Lowest energy at 2 flux quanta per cell in an oblique lattice with plane group p2

A spinless charge in the infinite plane has H = (−i∇ − A)² + V, with

V = 0.1 C₁ + 0.1 C₂
C₁ = cos y
C₂ = cos(x + y)

The coordinates are the phases bᵢ·r of the cell's reciprocal basis, so ∇² = ∂x² + 0.5∂x∂y + 1.5∂y², with energies in units of ħ²b₁²/2m. Reciprocal vectors G = (h, j) have integer entries, and |G|² = h² + 0.5hj + 1.5j². Lengths are in units of 1/b₁. The field B = curl A is uniform, and B times the cell's area is 2π × 2. Bound the bottom E₀ of the spectrum.

Bounds are rounded outwards (lower ones down, upper ones up) unless marked ≈, and the factors exp(−X/2) and √(1 − exp(−X)) below are rounded up. Percentages come from the printed numbers.

The cell's area is 4π²/√1.4375, so B ≈ 0.38164015, and without V the Landau levels are (2n + 1)B. Term by term, V ≥ v = −(0.1×1 + 0.1×1) = −0.2. Hence E₀ ≥ B + v ≥ 0.1816. By the diamagnetic inequality, E₀ is also at least its value with no field, which plane waves put above −0.0051. To mix the two, let K = (−i∇ − A)² ≥ B and write H = 0.9K + (0.1K + V). The bracket is at least the bottom of −0.1∇² + V, which plane waves put above −0.0487. So E₀ ≥ 0.9B − 0.0487 ≥ 0.2947, better than either.

Let P project on the lowest Landau level. It turns a wave exp(iG·r) into exp(−X/2) times a unitary, with X = |G|²/2B. These are the waves of V and V²:

wave | G² | sum of coefficients' sizes ≤ | X | exp(−X/2) ≤
C₁ | 1.5 | 1 | 1.965 | 0.375
C₂ | 3 | 1 | 3.93 | 0.141
C₃ = cos x | 1 | 1 | 1.31 | 0.520
C₄ = cos 2y | 6 | 1 | 7.86 | 0.020
C₅ = cos(x + 2y) | 8 | 1 | 10.5 | 0.006
C₆ = cos(2x + 2y) | 12 | 1 | 15.7 | 0.001

So ‖PVP‖ ≤ 0.1×0.375 + 0.1×0.141 = 0.0516. Each wave leaks out of the level with amplitude √(1 − exp(−X)), so the squared coupling to higher levels is at most (0.1×0.928 + 0.1×0.991)² ≤ 0.0369. It's also at most ‖PV²P‖, and
V² = 0.01 + 0.01 C₃ + 0.005 C₄ + 0.01 C₅ + 0.005 C₆
makes that at most 0.01 + 0.01×0.52 + 0.005×0.02 + 0.01×0.006 + 0.005×0.001 ≤ 0.0154. The two blocks of H are at least B − 0.0516 ≥ 0.33004 and 3B + v ≥ 0.94492. The 2×2 matrix with that diagonal and squared coupling 0.0154 gives E₀ ≥ 0.3059, the best so far. From above, the level's Gaussian state damps each wave by exp(−X). Centred at (0, 1)π, where C₁ ≈ −1.00 and C₂ ≈ −1.00, it gives E₀ ≤ 0.3657.

The unitaries for (1, 0) and (0, 1) commute up to exp(±2πi × 1/2), so they reduce to 2×2 clock and shift matrices, times phases exp(iθ₁) and exp(iθ₂). Now let P keep N levels. At each θ, Ritz's method gives an upper bound. Any E < (2N + 1)B + v is a lower one if no eigenvalue falls below it on subtracting [PV²P − (PVP)²]/[(2N + 1)B + v − E] (Schur). The best state's energy is stationary in θ, so a grid of half-spacing δ misses it by at most ½Σ|V(G)|(|h| + |j|)²δ² ≈ 0.250δ², an allowance that the lower bounds include.

N | (2N + 1)B + v | E₀ ≥ | E₀ ≤ | width/(B − E₀) | allowance for θ | time
1 | 0.94 | 0.3268 | 0.3417 | 34% | 0.00021 | 0.3 s
2 | 1.71 | 0.3352 | 0.3417 | 15% | 2.4×10⁻⁵ | 0.5 s
4 | 3.23 | 0.3373 | 0.3390 | 3.9% | 2.4×10⁻⁵ | 0.4 s
8 | 6.29 | 0.337666 | 0.337740 | 0.17% | 2.6×10⁻⁶ | 0.7 s
32 | 24.61 | 0.3376717 | 0.3376744 | 0.0061% | 2.6×10⁻⁶ | 3.1 s

So 0.3376717 ≤ E₀ ≤ 0.3376744, and the lattice lowers the energy by between 0.0439657 and 0.0439685. The lowest level's upper bound alone finds 91% of the proved 0.0439657. At other fields:

flux quanta | B | E₀ | B − E₀
0 | 0 | [−0.0051, −0.0050] | [0.0050, 0.0051]
1 | 0.19082 | [0.1702, 0.1704] | [0.0204, 0.0207]
2 | 0.38164015 | [0.3376717, 0.3376744] | [0.0439657, 0.0439685]
4 | 0.76328 | [0.6884, 0.6886] | [0.0746, 0.0749]